Lehmann's bounds on two ¹Σ⁺ levels of LiHeH⁴⁺ (line with spacings R and 2R, R = 1.25 bohr)

Two electrons move in the continuum around fixed nuclei: H, He and Li lie on a line in that order, with spacings R and 2R, where R = 1.25. In atomic units Ĥ = h₁ + h₂ + 1/r₁₂, with h = −∇²/2 − 1/r_H − 2/r_He − 3/r_Li. Energies omit the nuclear repulsion, 2/1.25 + 6/2.5 + 3/3.75 = 4.8. The point group is C∞v, of whose rotations about the z axis only multiples of 45° are used to sort the states. In the sector ¹Σ⁺ (totally symmetric), the levels are E₀ ≤ E₁ ≤ …, with each multiplet counted once. Enclose the lowest few together.

Energy bounds are rounded outwards (lower ones and ρ down, upper ones up), and certified gaps are rounded up. The height above E₀ and its percentage come from the printed bounds.

The states of h below −1 are counted by the eigenvalues above 1 of its Birman–Schwinger kernel. Expanding that in 1950 Sturmians, with a bound on the rest, shows that eigenvalue number 24 is at most 0.962, so there are only 23: 9×σ + 5×π + 2×δ. Gaussian orbitals |i⟩ approximate those, and 4×σ + 2×π more allow for correlation. Bounds on their residuals prove h ≥ Σ eᵢ|i⟩⟨i| − 1(1 − P), where P projects on all 31. These are the main ones used below, with their radius about the centre of charge, their mean inverse distance from each kind of centre (which shows where they sit) and their e:

orbital | √⟨r²⟩ | ⟨1/r_H⟩ | ⟨1/r_He⟩ | ⟨1/r_Li⟩ | e
1σ | 1.55 | 0.27 | 0.40 | 2.99 | −5.572
2σ | 1.36 | 0.83 | 2.01 | 0.41 | −4.001
3σ | 1.76 | 0.77 | 0.72 | 0.65 | −2.508
4σ | 2.4 | 0.83 | 0.85 | 0.46 | −2.048
5σ | 2.7 | 0.26 | 0.33 | 0.79 | −1.914
6σ | 2.7 | 0.52 | 0.48 | 0.46 | −1.482

Without repulsion a configuration has its bare energy, the sum of its e. A state with an electron outside P is only known to lie above −5.572 − 1 = −6.572, a ceiling on every bound from these orbitals. Bazley's projection restores part of the repulsion: by Cauchy–Schwarz, 1/r₁₂ is at least the operator that is (Q r₁₂ Q)⁻¹ on a set Q of configurations and 0 elsewhere, so that replacement lowers every level.

Alone in Q, a configuration is lifted by 1/⟨r₁₂⟩, which is less than its true ⟨1/r₁₂⟩, while the others stay at their bare energies. The lowest few are:

sector | configuration | bare | ⟨r₁₂⟩ | bare + 1/⟨r₁₂⟩ | ⟨1/r₁₂⟩
¹Σ⁺ | (1σ)² | −5.572 − 5.572 = −11.144 | 0.7328 | −9.78 | 1.87
¹Σ⁺ | 1σ 2σ | −5.572 − 4.001 = −9.573 | 2.626 | −9.19 | 0.412
¹Σ⁺ | 1σ 3σ | −5.572 − 2.508 = −8.080 | 2.316 | −7.65 | 0.647
¹Σ⁺ | (2σ)² | −4.001 − 4.001 = −8.002 | 1.076 | −7.07 | 1.26
¹Σ⁺ | 1σ 4σ | −5.572 − 2.048 = −7.620 | 3.120 | −7.30 | 0.453
¹Σ⁺ | 1σ 5σ | −5.572 − 1.914 = −7.486 | 1.822 | −6.94 | 0.780
¹Σ⁺ | 1σ 6σ | −5.572 − 1.482 = −7.054 | 3.210 | −6.74 | 0.443

That projection supplies a ρ ≤ Eₙ. Take the lowest n Ritz functions ψ of K correlated Gaussians, with upper bounds λ and residuals r = (Ĥ − λ)ψ. If their matrix of (Ĥ − x)(Ĥ − ρ) has k negative eigenvalues, then at least k levels lie between x and ρ, so Eₙ₋ₖ > x. That is Lehmann's bound. Even with half its kinetic energy, h is certified to stay above −11.9. So with T the electrons' kinetic energy and any s > 0, Ĥ + c ≥ (T + s)/2 for c = 23.8 + s/2. Dividing the product by Ĥ + c gives a weighted bound, in which (ρ + c)μ takes the place of ‖r‖² when x is near λ, for a certified μ ≥ 2⟨r|(T + s)⁻¹|r⟩. For comparison, "one by one" estimates the gap from applying that to single functions from the top down, each taking as its ρ the better of the result for the level above and Bazley's bound on it.

¹Σ⁺ has 13·14/2 (σ⊗σ) + 7·8/2 (π⊗π) + 2·3/2 (δ⊗δ) = 122 configurations. With Q made from the lowest orbitals:

orbitals | size of Q | E₀ ≥ | E₁ ≥ | E₂ ≥
1 | 1 | −9.780 | −9.573 | −8.080
2 | 3 | −9.779 | −9.189 | −8.080
3 | 6 | −9.768 | −9.176 | −7.620
5 | 7 | −9.766 | −9.176 | −7.620
7 | 16 | −9.738 | −9.175 | −7.617
12 | 25 | −9.727 | −9.173 | −7.607
23 | 63 | −9.719 | −9.172 | −7.604
27 | 90 | −9.683 | −9.170 | −7.599
31 | 122 | −9.585 | −9.165 | −7.591

Take n = 2, ρ = −7.591, s = 5 and c = 26.3. In brackets is each Ritz value's gap to its weighted lower bound, with both rounded outwards:

K | λ₀ | λ₁ | seconds
8 | −9.364 (1.488) | −9.067 (1.671) | 0.2
16 | −9.432 (0.312) | −9.130 (0.515) | 0.5
32 | −9.442 (0.044) | −9.149 (0.092) | 1.1
64 | −9.4443 (0.0059) | −9.1528 (0.0079) | 3.2
128 | −9.44457 (0.00034) | −9.15313 (0.00073) | 9.8
256 | −9.444588 (0.000039) | −9.153151 (0.000073) | 36

At K = 256, the certified gaps compare with the estimates from the matrix's diagonal alone:

level | ‖r‖²/(ρ − λ) | unweighted gap | μ(ρ + c)/(ρ − λ) | weighted gap | one by one
E₀ | 0.398/1.853588 ≈ 0.21 | 0.22 | 3.77×10⁻⁶·18.709/1.853588 ≈ 3.8×10⁻⁵ | 0.000039 | 0.00022
E₁ | 0.386/1.562151 ≈ 0.25 | 0.25 | 5.96×10⁻⁶·18.709/1.562151 ≈ 7.1×10⁻⁵ | 0.000073 | 7.1×10⁻⁵

level | leading configurations (uncertified) | best enclosure | height above E₀
E₀ | (1σ)² 91%, 1σ 2σ 6% | [−9.444627, −9.444588] | —
E₁ | 1σ 2σ 93%, (1σ)² 5% | [−9.153224, −9.153151] | [0.291364, 0.291476] (±0.019%)